Building the Kantorovich potential of five electrons on 9 sites of a simple cubic lattice

A finite lattice model has five electrons, at most one per site. The sites are A (0,1,0), B (1,1,0), C (1,0,1), D (2,0,1), E (1,1,1), F (2,1,1), G (2,2,1), H (1,1,2), J (2,1,2). The softened Coulomb pair energy 240/(r + 1) is rounded to w = 120, 99, 88, 80, 74, 70, 63 at squared distances r² = 1, 2, 3, 4, 5, 6, 8. The mean occupations are ρ = A 0.3, B 0.6, C 0.6, D 0.5, E 0.8, F 0.7, G 0.4, H 0.6, J 0.5. A plan is a mixture of configurations (lists of occupied sites) with these means, and V is the least mean repulsion of any plan. No quantum state with these occupations has less.

The pair energies are
    B  C   D   E   F   G   H   J
A 120 88  70  99  74  70  74  63
B     99  88 120  99  88  80  74
C        120 120  99  74  99  88
D             99 120  80  88  99
E                120  99 120  99
F                    120  99 120
G                         88  99
H                            120

Given any potential u on the sites, call a configuration's repulsion minus its sum of u its net energy. If c is the lowest of the 126 net energies, averaging gives V ≥ c + Σ u_i ρ_i. Start from u = 0. The lowest configuration is ABDGH, so V ≥ c = 120 + 70 + 70 + 74 + 88 + 88 + 80 + 80 + 88 + 88 = 846.

If every lowest configuration has at most k electrons in a set S, but ρ(S) > k, raising u on S by δ gains δ(ρ(S) − k), until a fuller configuration ties. Each step scans many sets for an S with a large gain. It lists the configurations that are lowest, then one that ties with them soonest and its present net energy. A site written twice counts double, and is raised by 2δ.
1. S = BEF has ρ = 2.1 but gets 1 from ABDGH. ABDFH has 2 there, at 912, so δ = 66. Now u = (0, 66, 0, 0, 66, 66, 0, 0, 0), c = 780, V ≥ 918.6.
2. S = CDEFHJ has ρ = 3.7 but gets at most 3 from ABDFH, ABDGH, ABFGH. ADEFH has 4 there, at 963 − 66 − 66 = 831, so δ = 51. Now u = (0, 66, 51, 51, 117, 117, 0, 51, 51), c = 627, V ≥ 954.3.
3. S = CDG has ρ = 1.5 but gets 1 from ABDFH, ADEFH, ADEFJ. BCDFH has 2 there, at 991 − 66 − 51 − 51 − 117 − 51 = 655, so δ = 28. Now u = (0, 66, 79, 79, 117, 117, 28, 51, 51), c = 599, V ≥ 968.3.
4. S = CEHJ has ρ = 2.5 but gets at most 2 from ABDFH, ADEFH, ADEFJ, BCDFH. ACEFJ has 3 there, at 970 − 79 − 117 − 117 − 51 = 606, so δ = 7. Now u = (0, 66, 86, 79, 124, 117, 28, 58, 58), c = 585, V ≥ 971.8.
5. S = BEGHJ has ρ = 2.9 but gets 2 from ACEFJ, ADEFH, ADEFJ, BCDFH. BCDGH has 3 there, at 904 − 66 − 86 − 79 − 28 − 58 = 587, so δ = 2. Now u = (0, 68, 86, 79, 126, 117, 30, 60, 60), c = 581, V ≥ 973.6.
6. S = CDEFGHJ has ρ = 4.1 but gets 4 from ACEFJ, ADEFH, ADEFJ, BCDFH, BCDGH, BCEFJ. CDEGJ has 5 there, at 977 − 86 − 79 − 126 − 30 − 60 = 596, so δ = 15. Now u = (0, 68, 101, 94, 141, 132, 45, 75, 75), c = 521, V ≥ 975.1.
7. S = FGHJ has ρ = 2.2 but gets 2 from ACEFJ, ADEFH, ADEFJ, BCDFH, BCDGH, BCEFJ, CDEGJ. BCFGH has 3 there, at 945 − 68 − 101 − 132 − 45 − 75 = 524, so δ = 3. Now u = (0, 68, 101, 94, 141, 135, 48, 78, 78), c = 515, V ≥ 975.7.
8. S = HJ has ρ = 1.1 but gets 1 from ACEFJ, ADEFH, ADEFJ, BCDFH, BCDGH, BCEFJ, BCFGH, CDEGJ. BCFHJ has 2 there, at 977 − 68 − 101 − 135 − 78 − 78 = 517, so δ = 2. Now u = (0, 68, 101, 94, 141, 135, 48, 80, 80), c = 513, V ≥ 975.9.
9. S = ABEGHJ has ρ = 3.2 but gets at most 3 from ACEFJ, ADEFH, ADEFJ, BCDFH, BCDGH, BCEFJ, BCFGH, BCFHJ, CDEGJ. ADEGJ has 4 there, at 877 − 94 − 141 − 48 − 80 = 514, so δ = 1. Now u = (1, 69, 101, 94, 142, 135, 49, 81, 81), c = 510, V ≥ 976.1.
10. S = ABCEEGHHJ has ρ = 5.2 but gets at most 5 from ACEFJ, ADEFH, ADEFJ, ADEGJ, BCDGH, BCEFJ, BCFGH, BCFHJ, BDEGJ, CDEGJ. BDEGH has 6 there, at 950 − 69 − 94 − 142 − 49 − 81 = 515, so δ = 5. Now u = (6, 74, 106, 94, 152, 135, 54, 91, 86), c = 485, V ≥ 977.1.

The lowest configurations can now be mixed into ρ, and such a plan attains the bound:
probability | configuration | repulsion | sum of u
0.2 | ADEFH | 70 + 99 + 74 + 74 + 99 + 120 + 88 + 120 + 120 + 99 = 963 | 478
0.2 | BCEFJ | 99 + 120 + 99 + 74 + 120 + 99 + 88 + 120 + 99 + 120 = 1038 | 553
0.2 | BDEGH | 88 + 120 + 88 + 80 + 99 + 80 + 88 + 99 + 120 + 88 = 950 | 465
0.1 | ACEFJ | 88 + 99 + 74 + 63 + 120 + 99 + 88 + 120 + 99 + 120 = 970 | 485
0.1 | BCFGH | 99 + 99 + 88 + 80 + 99 + 74 + 99 + 120 + 99 + 88 = 945 | 460
0.1 | BCFHJ | 99 + 99 + 80 + 74 + 99 + 99 + 88 + 99 + 120 + 120 = 977 | 492
0.1 | CDEGJ | 120 + 120 + 74 + 88 + 99 + 80 + 99 + 99 + 99 + 99 = 977 | 492
Hence V = 0.2·963 + 0.2·1038 + 0.2·950 + 0.1·970 + 0.1·945 + 0.1·977 + 0.1·977 = 977.1, which is 128.56 below the mean field, Σ_{i<j} w_ij ρ_i ρ_j = 1105.66. Relative to that 128.56, the gap was 102% initially, 18% after step 2, 2.7% after step 5, 0.93% after step 8 and 0.78% after step 9.

Since c doesn't depend on ρ, the same u is a tangent bound for every other density:
charge moved | tangent bound | exact | an optimal plan
0.1 from J to E | 977.1 + 0.1·66 = 983.7 | 984.2 | 0.3 BCEFJ + 0.2 ADEFH + 0.2 BDEGH + 0.1 ACEFJ + 0.1 BCFGH + 0.1 CDEGH
0.1 from J to H | 977.1 + 0.1·5 = 977.6 | 978.1 | 0.2 ADEFH + 0.2 BCEFJ + 0.2 BDEGH + 0.1 ACEFJ + 0.1 BCFGH + 0.1 BCFHJ + 0.1 CDEGH
0.3 from A to F | 977.1 + 0.3·129 = 1015.8 | 1024.8 | 0.4 BCEFJ + 0.3 DEFGH + 0.1 BCFHJ + 0.1 BDEFH + 0.1 CDFGH
0.4 from D to A | 977.1 − 0.4·88 = 941.9 | 961.7 | 0.2 ABEFH + 0.2 ACEFJ + 0.2 BCEGJ + 0.1 ABFHJ + 0.1 ACEFH + 0.1 ADEGH + 0.1 BCFGH